A one-dimensional cluster A₂BC with contact forces

The real line holds two bosons A of mass 5, one particle B of mass 1 and a fixed centre C. H = Σpᵢ²/2mᵢ + Σgᵢⱼδ(xᵢ − xⱼ) over six pairs (ħ = 1), where g(AA) = −3, g(AB) = −2, g(AC) = −2 and g(BC) = −1. Is A₂BC stable, and where is the bottom E of its spectrum?

Decimal bounds, including those on the margin of stability, are rounded outwards (lower ones down, upper ones up). Percentages come from the printed bounds.

A pair of reduced mass μ has the cusp exp(−κ|x|), with κ = −μg: κ(AA) = 3 × 5/2 = 15/2, κ(AB) = 2 × 5/6 = 5/3, κ(AC) = 2 × 5 = 10 and κ(BC) = 1 × 1 = 1. So A₂ is bound at −½ × 15/2 × 3 = −45/4, AB is bound at −½ × 5/3 × 2 = −5/3, AC is bound at −½ × 10 × 2 = −10 and BC is bound at −½ × 1 × 1 = −1/2.

Share each particle's kinetic energy equally among its attractive pairs (three for A, three for B), which then have reduced masses μ(AA) = 15/2, μ(AB) = 5/2, μ(AC) = 15 and μ(BC) = 3. That gives E ≥ −Σμg²/2 = −421/4 = −105.2500.

Barta: E is at least the least Hψ/ψ of any positive ψ. The product ψ of the six cusps cancels every δ, and decays in each gap at the rate a = Σκ of the pairs spanning it. With vᵢ = −∂ᵢ ln ψ/mᵢ, the six orderings up to reflection have
ordering | a | v | Hψ/ψ = −Σ½mv² | probability, rounded to sum to 1
AABC | 115/6, 70/3, 21 | −23/6, −5/6, 7/3, 0 | −2645/72 − 125/72 − 49/18 = −1483/36 | 0.0527
AACB | 115/6, 70/3, 13/3 | −23/6, −5/6, 0, 13/3 | −2645/72 − 125/72 − 169/18 = −1723/36 | 0.2551
ABAC | 115/6, 121/6, 21 | −23/6, −1, −1/6, 0 | −2645/72 − 1/2 − 5/72 = −1343/36 | 0.0609
ABCA | 115/6, 121/6, 115/6 | −23/6, −1, 0, 23/6 | −2645/72 − 1/2 − 2645/72 = −2663/36 | 0.0667
ACAB | 115/6, 121/6, 13/3 | −23/6, 0, 19/6, 13/3 | −2645/72 − 1805/72 − 169/18 = −2563/36 | 0.2952
BAAC | 13/3, 121/6, 21 | −13/3, −19/6, −1/6, 0 | −169/18 − 1805/72 − 5/72 = −1243/36 | 0.2694
The least value, in ABCA, proves E ≥ −2663/36 ≥ −73.9723. The probabilities go as 1/Πa, and averaging with their unrounded values gives E ≤ −51.9051.

The v need not be a gradient. Squaring ∂ᵢ + mᵢvᵢ proves E ≥ −max Σ½mv² whenever the separation speeds of two neighbours, before and after their exchange, add up to at least −2g: 6 for AA, 4 for AB, 4 for AC and 2 for BC. The centre C keeps v = 0. The optimum rounds to this, with v reversed and negated in mirror images.
ordering | v | Σ½mv²
AABC | −4.35, −1.35, 1.93, 0 | 53.72495
AACB | −4.14, −1.14, 0, 3.93 | 53.82045
ABAC | −4.45, −1.76, −1.04, 0 | 53.75905
ABCA | −3.54, −1, 0, 2.96 | 53.733
ACAB | −3.09, 0, 2.86, 4.32 | 53.65045
BAAC | −5.22, −3.91, −0.91, 0 | 53.9147
In ACAB, for instance, AC has 3.09 + 0.91 = 4 with CAAB, CA has 2.86 + 1.14 = 4 with AACB and AB has 1.46 + 2.54 = 4 with ACBA. Hence E ≥ −53.9147.

For an upper bound, let the rate in a gap depend freely on the two groups that it separates: a = 18.5 for A–ABC, 4.3 for B–A₂C, 24.2 for C–A₂B, 25.1 for A₂–BC and 20.2 for AB–AC.
ordering | probability, rounded to sum to 1 | v | Σ½mv² | contacts Σga
AABC | 0.0458 | −3.7, −1.32, 0.9, 0 | 38.99 | −55.5 − 50.2 − 24.2 = −129.9
AACB | 0.2578 | −3.7, −1.32, 0, 4.3 | 47.83 | −55.5 − 50.2 − 4.3 = −110
ABAC | 0.0569 | −3.7, −1.7, −0.8, 0 | 37.27 | −37 − 40.4 − 48.4 = −125.8
ABCA | 0.0744 | −3.7, −1.7, 0, 3.7 | 69.90 | −37 − 20.2 − 37 = −94.2
ACAB | 0.3203 | −3.7, 0, 3.18, 4.3 | 68.75 | −37 − 40.4 − 8.6 = −86
BAAC | 0.2448 | −4.3, −3.18, −0.8, 0 | 36.13 | −8.6 − 60.6 − 48.4 = −117.6
The unrounded entries give E ≤ −52.5082, and sums of 3, 8 and 24 such functions, with identical particles told apart and then symmetrized, give −52.8931, −52.9998 and −53.1104 (0.71 s).

Against E ≤ −53.1104, relative gaps are 98% for shared kinetic energy, 39% for Barta and 1.2% for the unrounded v, whose bound is −53.7617 (8 ms). Uncertified, the optimum's multipliers (and the trial state) give probability 0.369 (0.342) to ACAB, 0.261 (0.262) to AACB and 0.195 (0.221) to BAAC, the trial state's three likeliest orderings, while ⟨δ⟩ is 11.07 (10.84) for AA, 3.71 (3.67) for AB, 13.93 (13.82) for AC and 3.74 (3.74) for BC.

The same bound on the fragments gives thresholds of at least −43.6467 for B + A₂C, at least −17.2764 for C + A₂B, at least −13.9341 for A + ABC, −47/4 for A₂ + BC and −35/3 for AB + AC. So A₂BC is stable, by at least 9.4637, or about 18% of |E|.